Ground-space overlaps and the gap of a 4-state chain with a matrix-product ground state

On an infinite chain with the states |0⟩, |1⟩, |2⟩, |3⟩, Ω has amplitudes ⋯A(s₁)A(s₂)⋯, where
A(0) = [[1,1], [−1,−1]]
A(1) = [[1,0], [0,−1]]
A(2) = [[0,1], [−1,−1]]
A(3) = [[1,1], [0,0]]
In H = Σhᵢ, each h projects 2 adjacent sites on the kernel of their density matrix in Ω. Bound the bulk gap Δ.

All bounds are rounded outwards (lower ones down, upper ones up). Percentages come from the printed bounds.

The entries of A(s₁)A(s₂) give the 2-site states that occur in Ω:
(1,1): |01⟩ − |02⟩ + |03⟩ + |10⟩ + |11⟩ + |13⟩ − |20⟩ − |22⟩ + |31⟩ − |32⟩ + |33⟩
(1,2): −|01⟩ + |03⟩ + |10⟩ + |12⟩ + |13⟩ − |20⟩ − |21⟩ − |22⟩ − |31⟩ + |33⟩
(2,1): −|01⟩ + |02⟩ − |03⟩ + |10⟩ + |12⟩ − |21⟩ + |22⟩ − |23⟩
(2,2): |01⟩ − |03⟩ + |10⟩ + |11⟩ + |12⟩ + |21⟩ − |23⟩
They span 4 of 16 dimensions. Products of length 1 span all 2×2 matrices and 2 sites have exactly 4 zero-energy states. So on any longer stretch those differ only by their end indices, and Ω is the infinite chain's only one.

Lower bounds. Let εₘ be the least nonzero level of m consecutive terms with open ends. Terms more than 1 apart commute, so their products are ≥ 0, and ‖h‖ ≤ 1. Squaring the block and adding its translates, as Knabe did, then gives Δ ≥ (mεₘ − 1)/(m − 1), which no length below makes positive. A semidefinite program also finds a γ for which H² − γH splits into positive m-term pieces and positive distant products, so Δ ≥ γ.
m | largest matrix | εₘ ≥ | unknowns in the program | γ | seconds
2 | 62 | 0.2063 | 57 | fails (≈ −0.090) | 0.07
3 | 254 | 0.1718 | 1713 | 0.0488 | 5
4 | 1022 | 0.1316 | – | not run | 0.9

The transfer map E(X) = ΣA(s)XA(s)ᵀ is [[3,2,2,3], [−1,−2,−2,−2], [−1,−2,−2,−2], [2,2,2,3]] on X₁₁,X₁₂,X₂₁,X₂₂. From x(x − 4)(x² + 2x − 1) = 0 its top eigenvalue is λ = 4, with left eigenvector L = [[2,1], [1,2]] and right R = [[16,−5], [−5,12]]. The next in modulus is −2.414, so the correlation length is 1.98.

Inner products of n-site ground states are entries of Eⁿ:
E²: [[11,4,4,10], [−3,2,2,−1], [−3,2,2,−1], [8,2,2,7]]
E³: [[45,26,26,47], [−15,−16,−16,−20], [−15,−16,−16,−20], [34,22,22,37]]
E⁴: [[177,80,80,172], [−53,−6,−6,−41], [−53,−6,−6,−41], [132,54,54,125]]
E⁵: [[715,378,378,727], [−229,−164,−164,−258], [−229,−164,−164,−258], [538,298,298,555]]
They fix δ = ‖G_XY G_YZ − G_XYZ‖, where G projects on the zero-energy states of adjacent stretches X, Y, Z. Following Fannes, Nachtergaele and Werner, cover the chain by blocks XY of m terms, s = |X| = |Z| sites apart. Each is at least εₘ(1 − G), and those projectors add up to an operator with gap at least 1 − 2δ. Averaging over the s placements gives Δ ≥ (s/m)εₘ(1 − 2δ):
2+1+2 sites: δ ≤ 0.788, no bound
2+2+2 sites: δ ≤ 0.372, Δ ≥ (2/3)·0.1718·0.256 ≥ 0.0293
3+2+3 sites: δ ≤ 0.402, Δ ≥ (3/4)·0.1316·0.196 ≥ 0.0193
Nachtergaele's martingale method instead sorts an excitation by the leftmost site Z at which it leaves the ground space. If YZ has n sites and m terms, X is infinite and δ√n < 1, then Δ ≥ εₘ(1 − δ√n)²/m:
∞+2+1 sites: δ ≤ 0.362, δ√3 ≤ 0.628, Δ ≥ 0.2063·0.372²/2 ≥ 0.0142
∞+3+1 sites: δ ≤ 0.232, δ√4 ≤ 0.464, Δ ≥ 0.1718·0.536²/3 ≥ 0.0164
∞+4+1 sites: δ ≤ 0.134, δ√5 ≤ 0.3, Δ ≥ 0.1316·0.7²/4 ≥ 0.0161

One site has density matrix [[36,18,25,18], [18,66,−19,15], [25,−19,46,−4], [18,15,−4,36]]/184. A single mode Σₓe^(ikx)(Oₓ − ⟨O⟩)Ω is orthogonal to Ω, so Δ is at most its energy f/S, where f and S are the Fourier sums over all x of ⟨O₀†HOₓ⟩ and of the connected Cₓ = ⟨O₀†Oₓ⟩. Cₓ and S come from unrounded values. The 9 best distinct bounds from the |s⟩⟨t|, with k the best multiple of π/2 or π/3 for each O:
O | ⟨O⟩ | C₀, C₁, C₂ | f | k | S | Δ ≤
|0⟩⟨0| | 9/46 | 333/2116, −81/2116, 0.0229 | 0.2167 − 0.008381 cos k | π | 225/644 | 0.645
|0⟩⟨3| | 9/92 | 0.186, −81/8464, 0.00877 | 0.265 + 0.000753 cos k | π | 639/2576 | 1.07
|1⟩⟨1| | 33/92 | 0.230, −35/529, 45/1058 | 0.2384 − 0.005266 cos k | π | 0.5757 | 0.424
|1⟩⟨2| | −19/184 | 0.239, −0.0406, 0.0287 | 0.283 + 0.00248 cos k | π | 0.464 | 0.605
|1⟩⟨3| | 15/184 | 0.189, 0.00422, 0.00456 | 0.2387 − 0.006692 cos k | 0 | 0.2054 | 1.13
|2⟩⟨0| | 25/184 | 0.177, −0.00351, 0.00939 | 0.2212 + 0.01300 cos k | π | 339/1472 | 0.905
|2⟩⟨1| | −19/184 | 0.348, −0.0406, 0.0287 | 0.4728 + 0.003779 cos k | π | 0.5723 | 0.820
|2⟩⟨3| | −1/46 | 413/2116, 0.0145, −0.00285 | 0.218 + 0.0317 cos k | π/2 | 0.200 | 1.09
|3⟩⟨0| | 9/92 | 0.186, −81/8464, 0.00877 | 0.250 − 0.000930 cos k | π | 639/2576 | 1.02
Optimizing a plane wave of one tensor that replaces the A's on 1, 2, 3, 4 sites (12, 48, 192, 768 parameters, 5 s) gives Δ ≤ 0.0705, 0.0637, 0.0634, 0.0634 at k = π.

So 0.0488 ≤ Δ ≤ 0.0634, a width of 23% of the upper bound. Overlapping blocks reach 46% of the upper bound, and the martingale method 26%.